Keeping one direction of a positive remainder for a quartic single well

(a) A particle on the line has H = −d²/dx² + V with V = 4x⁴ + x²/4 + x/2 (ħ²/2m = 1). E₀ is its lowest energy. Compare V with a solvable potential, then improve that bound by the Cauchy–Schwarz inequality.
(b) As in (a), with V = 4x⁴ + 2x² + x/2.
(c) As in (a), with V = 4x⁴ + 9x² + x/2.

Bounds are rounded outwards (lower ones down, upper ones up). Percentages come from the rounded numbers as printed.

(a) With the harmonic potential V₀ = 25x²/4, H₀ has levels eₙ = (5/2)(2n + 1). It has φ = e^(−5x²/4) at energy e₀ = 5/2 and a gap Δ = 5 above it. The remainder P = V − V₀ + 11/4 is nonnegative,
  V − V₀ + 11/4 = 4x⁴ − 6x² + x/2 + 11/4 = 4(x² − 4/5)² + (2/5)(x + 5/8)² + 27/800 ≥ 0
and dropping it gives E₀ ≥ 5/2 − 11/4 = −1/4.

Keep instead P ≥ |Pφ⟩⟨Pφ|/⟨P⟩ and H₀ ≥ e₀ + Δ(1 − |φ⟩⟨φ|). Their sum exceeds e₀ by at least the lower eigenvalue δ of a 2 × 2 matrix on the span of φ and Pφ, with trace Δ + ⟨P²⟩/⟨P⟩ and determinant Δ⟨P⟩. Averaging over the normalized φ², x is Gaussian with mean 0 and variance 1/5, so ⟨x⟩ = 0, ⟨x²⟩ = 1/5, ⟨x³⟩ = 0, ⟨x⁴⟩ = 3/25, ⟨x⁵⟩ = 0, ⟨x⁶⟩ = 3/25 and ⟨x⁸⟩ = 21/125. Then
  ⟨P⟩ = ⟨4x⁴ − 6x² + x/2 + 11/4⟩ = 12/25 − 6/5 + 11/4 = 203/100
  ⟨P²⟩ = ⟨16x⁸ − 48x⁶ + 4x⁵ + 58x⁴ − 6x³ − 131x²/4 + 11x/4 + 121/16⟩ = 336/125 − 144/25 + 174/25 − 131/20 + 121/16 = 9801/2000
  trace = 5 + (9801/2000)/(203/100) = 30101/4060 and determinant = 203/20
so E₀ ≥ −1/4 + δ = −1/4 + 30101/8120 − √((30101/8120)² − 203/20) > 1.561. From above, φ itself gives E₀ ≤ −1/4 + 203/100 = 89/50 = 1.78.

So 1.561 ≤ E₀ ≤ 1.780, a gap of 12% of the zero-point energy (1.82). Numerically (uncertified) E₀ ≈ 1.7271. On the same scale the lower bounds −0.250 and 1.561 miss it by 109% and 9.1%, and the upper by 2.9%. The projection recovers 92% of what dropping P lost.

(b) With the harmonic potential V₀ = 25x²/4, H₀ has levels eₙ = (5/2)(2n + 1). It has φ = e^(−5x²/4) at energy e₀ = 5/2 and a gap Δ = 5 above it. The remainder P = V − V₀ + 38/25 is nonnegative,
  V − V₀ + 38/25 = 4x⁴ − 17x²/4 + x/2 + 38/25 = 4(x² − 7/12)² + (5/12)(x + 3/5)² + 2/225 ≥ 0
and dropping it gives E₀ ≥ 5/2 − 38/25 = 49/50.

Averaging over the normalized φ², x is Gaussian with mean 0 and variance 1/5, so ⟨x⟩ = 0, ⟨x²⟩ = 1/5, ⟨x³⟩ = 0, ⟨x⁴⟩ = 3/25, ⟨x⁵⟩ = 0, ⟨x⁶⟩ = 3/25 and ⟨x⁸⟩ = 21/125. Then
  ⟨P⟩ = ⟨4x⁴ − 17x²/4 + x/2 + 38/25⟩ = 12/25 − 17/20 + 38/25 = 23/20
  ⟨P²⟩ = ⟨16x⁸ − 34x⁶ + 4x⁵ + 12089x⁴/400 − 17x³/4 − 1267x²/100 + 38x/25 + 1444/625⟩ = 336/125 − 102/25 + 36267/10000 − 1267/500 + 1444/625 = 20111/10000
  trace = 5 + (20111/10000)/(23/20) = 77611/11500 and determinant = 23/4
so E₀ ≥ 49/50 + δ = 49/50 + 77611/23000 − √((77611/23000)² − 23/4) > 1.980. From above, φ itself gives E₀ ≤ 49/50 + 23/20 = 213/100 = 2.13.

So 1.980 ≤ E₀ ≤ 2.130, a gap of 7.0% of the zero-point energy (2.13). Numerically (uncertified) E₀ ≈ 2.0986. On the same scale the lower bounds 0.980 and 1.980 miss it by 53% and 5.6%, and the upper by 1.5%. The projection recovers 89% of what dropping P lost.

(c) With the harmonic potential V₀ = 49x²/4, H₀ has levels eₙ = (7/2)(2n + 1). It has φ = e^(−7x²/4) at energy e₀ = 7/2 and a gap Δ = 7 above it. The remainder P = V − V₀ + 1 is nonnegative,
  V − V₀ + 1 = 4x⁴ − 13x²/4 + x/2 + 1 = 4(x² − 9/20)² + (7/20)(x + 5/7)² + 2/175 ≥ 0
and dropping it gives E₀ ≥ 7/2 − 1 = 5/2.

Averaging over the normalized φ², x is Gaussian with mean 0 and variance 1/7, so ⟨x⟩ = 0, ⟨x²⟩ = 1/7, ⟨x³⟩ = 0, ⟨x⁴⟩ = 3/49, ⟨x⁵⟩ = 0, ⟨x⁶⟩ = 15/343 and ⟨x⁸⟩ = 15/343. Then
  ⟨P⟩ = ⟨4x⁴ − 13x²/4 + x/2 + 1⟩ = 12/49 − 13/28 + 1 = 153/196
  ⟨P²⟩ = ⟨16x⁸ − 26x⁶ + 4x⁵ + 297x⁴/16 − 13x³/4 − 25x²/4 + x + 1⟩ = 240/343 − 390/343 + 891/784 − 25/28 + 1 = 4425/5488
  trace = 7 + (4425/5488)/(153/196) = 11471/1428 and determinant = 153/28
so E₀ ≥ 5/2 + δ = 5/2 + 11471/2856 − √((11471/2856)² − 153/28) > 3.250. From above, φ itself gives E₀ ≤ 5/2 + 153/196 = 643/196 < 3.281.

So 3.250 ≤ E₀ ≤ 3.281, a gap of 0.95% of the zero-point energy (3.28). Numerically (uncertified) E₀ ≈ 3.2707. On the same scale the lower bounds 2.500 and 3.250 miss it by 23% and 0.63%, and the upper by 0.31%. The projection recovers 97% of what dropping P lost.